Effective mass along ∇x from the ground state's density, in a simple cubic lattice with space group Pm3̄m

In the infinite continuum, H = −∇² + (∇²√ρ)/√ρ has ground state √ρ, where

ρ = 1 + 0.2 C₁ − 0.08 C₂ − 0.2 C₃
C₁ = cos x + cos y + cos z
C₂ = cos(x + y) + cos(x − y) + cyclic
C₃ = cos x cos y cos z

For small k along ∇x the lowest band is φ|k|². Bound φ = m/m*, which is also a mean-field condensate's superfluid fraction at this density. “+ cyclic” adds the two images, under x → y → z → x, of all the terms before it in its sum.

Bounds are rounded outwards (lower ones down, upper ones up). Percentages come from the printed numbers.

For periodic u, the state √ρ exp(iκ(x + u)) has energy κ²J, where J = ⟨ρ|∇(x + u)|²⟩ is a mean over the cell. The best u is exact to order κ², so φ = min J. Subdividing the cell proves 0.11 ≤ ρ ≤ 1.57, so φ ≥ 0.11. By Cauchy–Schwarz, any conserved current also gives a lower bound. A uniform one gives φ ≥ 1/⟨1/ρ⟩ ≥ 0.85, and straight streamlines (Leggett) the mean of each line's harmonic mean, φ ≥ 0.95. At fixed x, ρ averages to 1 + 0.2 cos x, so the best u(x) gives the harmonic mean of that, φ ≤ 0.980.

Any u has a residual r = ∇·ρ∇(x + u), and correcting it would lower J by exactly ⟨r (−∇·ρ∇)⁻¹ r⟩. Replacing ρ there by its extremes puts the minimum between J − R/0.11 and J − R/1.57, where R = ⟨r (−∇²)⁻¹ r⟩. These twelve waves are needed, with −∇²f = tf:

wave | t | mean square
f₁ = sin x | 1 | 1/2
f₂ = sin x cos y + sin x cos z | 2 | 1/2
f₃ = sin x cos y cos z | 3 | 1/8
f₄ = sin 2x | 4 | 1/2
f₅ = sin 2x cos y + sin 2x cos z | 5 | 1/2
f₆ = sin x cos 2y + sin x cos 2z | 5 | 1/2
f₇ = sin 2x cos y cos z | 6 | 1/8
f₈ = sin x cos 2y cos z + sin x cos y cos 2z | 6 | 1/4
f₉ = sin 2x cos 2y + sin 2x cos 2z | 8 | 1/2
f₁₀ = sin 2x cos 2y cos z + sin 2x cos y cos 2z | 9 | 1/4
f₁₁ = sin x cos 2y cos 2z | 9 | 1/8
f₁₂ = sin 2x cos 2y cos 2z | 12 | 1/8

∇x·∇C₁ = −f₁, ∇x·∇C₂ = −2 f₂ and ∇x·∇C₃ = −f₃. So u = 0 has r = −0.2 f₁ + 0.16 f₂ + 0.2 f₃ and R = 0.2²×(1/2)/1 + 0.16²×(1/2)/2 + 0.2²×(1/8)/3 ≈ 0.02807, giving 0.744 ≤ φ ≤ 0.983, which gains nothing from below. Next vary u in f₁, f₂ and f₃.

−∇·(C₁∇f₁) = f₂ + f₄
−∇·(C₂∇f₁) = 2 f₃ + 2 f₅
−∇·(C₃∇f₁) = f₇
−∇·(C₁∇f₂) = f₁ + 4 f₃ + (3/2) f₅ + (3/2) f₆
−∇·(C₂∇f₂) = f₂ + 2 f₄ + 6 f₇ + 3 f₈ + 2 f₉
−∇·(C₃∇f₂) = (1/2) f₅ + f₁₀
−∇·(C₁∇f₃) = f₂ + 2 f₇ + 2 f₈
−∇·(C₂∇f₃) = (1/2) f₁ + (3/2) f₅ + (3/2) f₆ + (5/2) f₁₀ + (5/2) f₁₁
−∇·(C₃∇f₃) = (1/4) f₄ + (1/2) f₉ + (3/4) f₁₂

With coefficients c₁, c₂ and c₃, J = 1 + 0.2 c₁ − 0.16 c₂ − 0.05 c₃ + 0.5 c₁² + 0.2 c₁c₂ − 0.04 c₁c₃ + 0.96 c₂² + 0.2 c₂c₃ + 0.375 c₃². Near its minimum, u = −0.22 f₁ + 0.1 f₂ + 0.03 f₃ has J ≈ 0.96910 and
r = 0.0012 f₁ + 0.006 f₂ − 0.0052 f₃ + 0.0615 f₄ − 0.0516 f₅ − 0.0264 f₆ − 0.008 f₇ + 0.012 f₈ + 0.019 f₉ + 0.026 f₁₀ + 0.006 f₁₁ + 0.0045 f₁₂.
Then R ≈ 0.000869 (its largest parts being 54% from f₄, 31% from f₅ and 8.0% from f₆), so 0.9612 ≤ φ ≤ 0.9686. The best u has the symmetry of ∇x·∇ρ, and all such waves up to a cutoff give:

symmetrized waves in u | J ≤ | φ ≥ | φ ≤ | width/(1 − φ) | time
3 with t ≤ 3 | 0.9691 | 0.9610 | 0.9686 | 24% | 1 ms
8 with t ≤ 6 | 0.9680 | 0.9668 | 0.9679 | 3.4% | 17 ms
19 with t ≤ 13 | 0.967793 | 0.967726 | 0.967788 | 0.19% | 1 ms
44 with t ≤ 25 | 0.9677790 | 0.9677736 | 0.9677786 | 0.016% | 6 ms
98 with t ≤ 44 | 0.96777773 | 0.96777750 | 0.96777771 | 0.00065% | 7 ms

So 1.03329513 ≤ m*/m ≤ 1.03329536. Second order in ρ − 1 gives 1 − 0.02807, which is provably too high, by about 13% of 1 − φ.

Changing the modulation gives:

ρ | second order | certified φ
1 + 0.1 C₁ − 0.04 C₂ − 0.1 C₃ | 0.9930 | [0.9926, 0.9927]
1 − 0.1 C₁ + 0.04 C₂ + 0.1 C₃ | 0.9930 | [0.9931, 0.9932]
1 − 0.08 C₂ − 0.2 C₃ | 0.9919 | [0.9914, 0.9915]
1 + 0.2 C₁ − 0.2 C₃ | 0.9783 | [0.9777, 0.9778]